Three qubits on a chain with YY coupling, and one mode with transverse coupling

With Pauli matrices X, Y, Z and an untruncated oscillator a, in units of a's quantum,
H = Z₁ + Z₂ + Z₃ + 0.5(Y₁Y₂ + Y₂Y₃) + a†a + 0.8(X₁ + X₂ + X₃)(a + a†).
Bound the ground energy E from below, by sums of squares and by constraints on the ground state's moments.

Bounds are rounded outwards (lower ones down, upper ones up). Gaps and percentages come from the printed numbers, unless stated otherwise.

H is real and commutes with Z₁Z₂Z₃(−1)^(a†a) and the relabelling (3 → 1, 1 → 3). A Ritz state with up to 25 quanta gives E ≤ −6.20232, which is S ≈ 3.08 below the uncoupled level at −3.125. Dropping the square A†A with A = 0.8(X₁ + X₂ + X₃) + a leaves −1.92 + Z₁ + Z₂ + Z₃ − 1.28(X₁X₂ + X₁X₃ + X₂X₃) + 0.5(Y₁Y₂ + Y₂Y₃), so E ≥ −6.8866, a gap of 0.22 S.

Any other squares A†A may be dropped too, if what remains acts on the qubits alone. Letting A combine a, a† and qubit operators of the same symmetry gives −6.2920, closing 87% of that gap. Further terms in A, the best pair first, with the runners-up in brackets:
X₁X₃a and X₁X₃a†: −6.2201, 97% closed (in their place, the pair with Z₁Z₂Z₃a would reach about −6.2489 and that with Z₁Z₃a −6.2494).
Y₁Z₂Y₃a and Y₁Z₂Y₃a†: −6.2167, 98% closed (in their place, the pair with Z₁Z₂Z₃a would reach about −6.2167 and that with Z₂a −6.2185).
(Y₁Y₂Z₃a + Z₁Y₂Y₃a) and (Y₁Y₂Z₃a† + Z₁Y₂Y₃a†): −6.2130, 98% closed (in their place, the pair with (X₁X₂a + X₂X₃a) would reach about −6.2160 and that with Z₁Z₂Z₃a −6.2162).

Pruned and rounded, such a certificate is H = R + Σ Qᵢⱼvᵢ†vⱼ, with Q positive semidefinite and given by its lower triangle:
v = (X₁ + X₃, X₂, X₁Z₃ + Z₁X₃, X₁X₂X₃, X₁Y₂Y₃ + Y₁Y₂X₃, X₁Z₂Z₃ + Z₁Z₂X₃, a, a†, X₁X₃a, X₁X₃a†),
Q = [0.667; −0.055, 0.13; 0.233, 0.038, 0.109; 0.647, −0.01, 0.246, 0.644; 0.302, 0.052, 0.141, 0.32, 0.186; 0.207, 0.072, 0.113, 0.232, 0.149, 0.129; 0.4, 0, 0.155, 0.4, 0.202, 0.148, 0.25; −0.4, 0, −0.155, −0.4, −0.202, −0.148, −0.249, 0.25; 0.4, 0, 0.155, 0.4, 0.202, 0.148, 0.249, −0.249, 0.25; 0.4, 0, 0.155, 0.4, 0.202, 0.148, 0.249, −0.249, 0.249, 0.25].
Expanding reproduces H's terms with oscillators, for example:
X₁a: 0.4 − 0.4 + 0.4 + 0.4 = 0.8
X₂a: 0.4 + 0.4 = 0.8
a†a: 0.25 + 0.25 + 0.25 + 0.25 = 1
iY₁a: 0.155 − 0.155 = 0
iY₁Z₂a: 0.148 − 0.148 = 0
iZ₁Y₂a: −0.202 + 0.202 = 0
X₁Z₃a: 0.155 − 0.155 = 0
X₁X₂X₃a: 0.4 − 0.4 = 0
X₁Y₂Y₃a: 0.202 − 0.202 = 0
X₁Z₂Z₃a: 0.148 − 0.148 = 0
What remains is R = −3.456 + 0.534(Z₁ + Z₃) + 0.548Z₂ − 0.886(X₁X₂ + X₂X₃) + 0.36(Y₁Y₂ + Y₂Y₃) + 0.226(Z₁Z₂ + Z₂Z₃) − 0.816X₁X₃ − 0.476Y₁Y₃ − 0.372Z₁Z₃ − 0.076(X₁X₂Z₃ + Z₁X₂X₃) + 0.282(Y₁Y₂Z₃ + Z₁Y₂Y₃) − 0.452Y₁Z₂Y₃, whose lowest eigenvalue gives E ≥ −6.269. This short version closes 90% of the first gap.

Allowing every A that is linear in the oscillator is the same as minimizing ⟨H⟩ over moments of degree 2 with all ⟨A†A⟩ ≥ 0, and gives −6.2091. An eigenstate also has ⟨[H, O]⟩ = 0, which that optimum violates. Of the most violated cases, these four gain most, with shares from unrounded bounds:
[H, X₁Z₃a] = −0.8Z₃ − 0.8iX₁Y₃ − 0.8X₁X₂Z₃ − X₁Z₃a + 2iY₁Z₃a + i(X₁Y₂X₃a − Z₁Y₂Z₃a) − 1.6i(X₁Y₃a² + X₁Y₃a†a) has the mean −0.18. Imposed alone, it closes 25% of what is left.
[H, X₁Z₂Z₃a] = −0.8Z₂Z₃ − 0.8i(X₁Y₂Z₃ + X₁Z₂Y₃) − X₁Z₂Z₃a + 2iY₁Z₂Z₃a − 1.6i(X₁Y₂Z₃a² + X₁Y₂Z₃a†a + X₁Z₂Y₃a² + X₁Z₂Y₃a†a) has the mean 0.21. Imposed alone, it closes 23% of what is left.
[H, Z₁X₂a] = −0.8Z₁ − 0.8iY₁X₂ − 0.8Z₁X₂X₃ − Z₁X₂a + 2iZ₁Y₂a − iZ₁Z₂Y₃a − 1.6i(Y₁X₂a² + Y₁X₂a†a) has the mean −0.16. Imposed alone, it closes 23% of what is left.
[H, X₁Z₂a] = −0.8Z₂ − 0.8iX₁Y₂ − 0.8X₁Z₂X₃ − X₁Z₂a + 2iY₁Z₂a + iX₁X₂Y₃a − 1.6i(X₁Y₂a² + X₁Y₂a†a) has the mean −0.11. Imposed alone, it closes 14% of what is left.
A ground state has ⟨O†[H, O]⟩ ≥ 0 as well, since O cannot lower its energy. One case limits the fourth moment:
O = a²: ⟨1.6(X₁a†²a + X₂a†²a + X₃a†²a) + 2a†²a²⟩ ≤ 0.

In the table O runs over the products whose commutator fits the degree, and ⟨Oᵢ†[H, Oⱼ]⟩ is a positive matrix. A row keeps the bound from a subset of its constraints if that came out higher.
constraints | moments | lower bound | gap/S | time
degree 2: squares | 67 | −6.2091 | 0.0022 | 30 ms
and [H, O] | 67 | −6.2037 | 4.5e-4 | 30 ms
and O†[H, O] | 67 | −6.2037* | 4.5e-4 | 0.2 s
degree 4: squares alone | 161 | −6.2091 | 0.0022 | 0.2 s
and O†[H, O] for O = a² | 161 | −6.2061 | 0.0012 | 0.1 s
and [H, O] | 161 | −6.20278 | 1.5e-4 | 0.1 s
and O†[H, O] | 161 | −6.20278* | 1.5e-4 | 2 s
*Proved, but the solver was too inaccurate to tell whether these constraints give more.
Squares of degree 4 alone gain nothing, as their quartic terms cannot cancel. The solver's residuals are bounded with the ground state's ‖aᵏψ‖ ≤ 2.4ᵏ, which follows from taking those powers for O. Maximizing ⟨H⟩ under the last row's constraints gives E ≤ −6.192 with no trial state.

With ⟨H⟩ held below the Ritz bound, the sixth row encloses these moments of the equal mixture of ground states:
moment | first row's optimum (uncertified) | proved
⟨Z₁⟩ | −0.278 | [−0.275, −0.272]
⟨Z₂⟩ | −0.271 | [−0.274, −0.271]
⟨Y₁Y₂⟩ | −0.078 | [−0.0694, −0.0686]
⟨X₁a⟩ | −2.200 | [−2.210, −2.201]
⟨X₂a⟩ | −2.197 | [−2.205, −2.196]
⟨a²⟩ | 5.277 | [5.28, 5.30]
⟨a†a⟩ | 5.250 | [5.24, 5.29]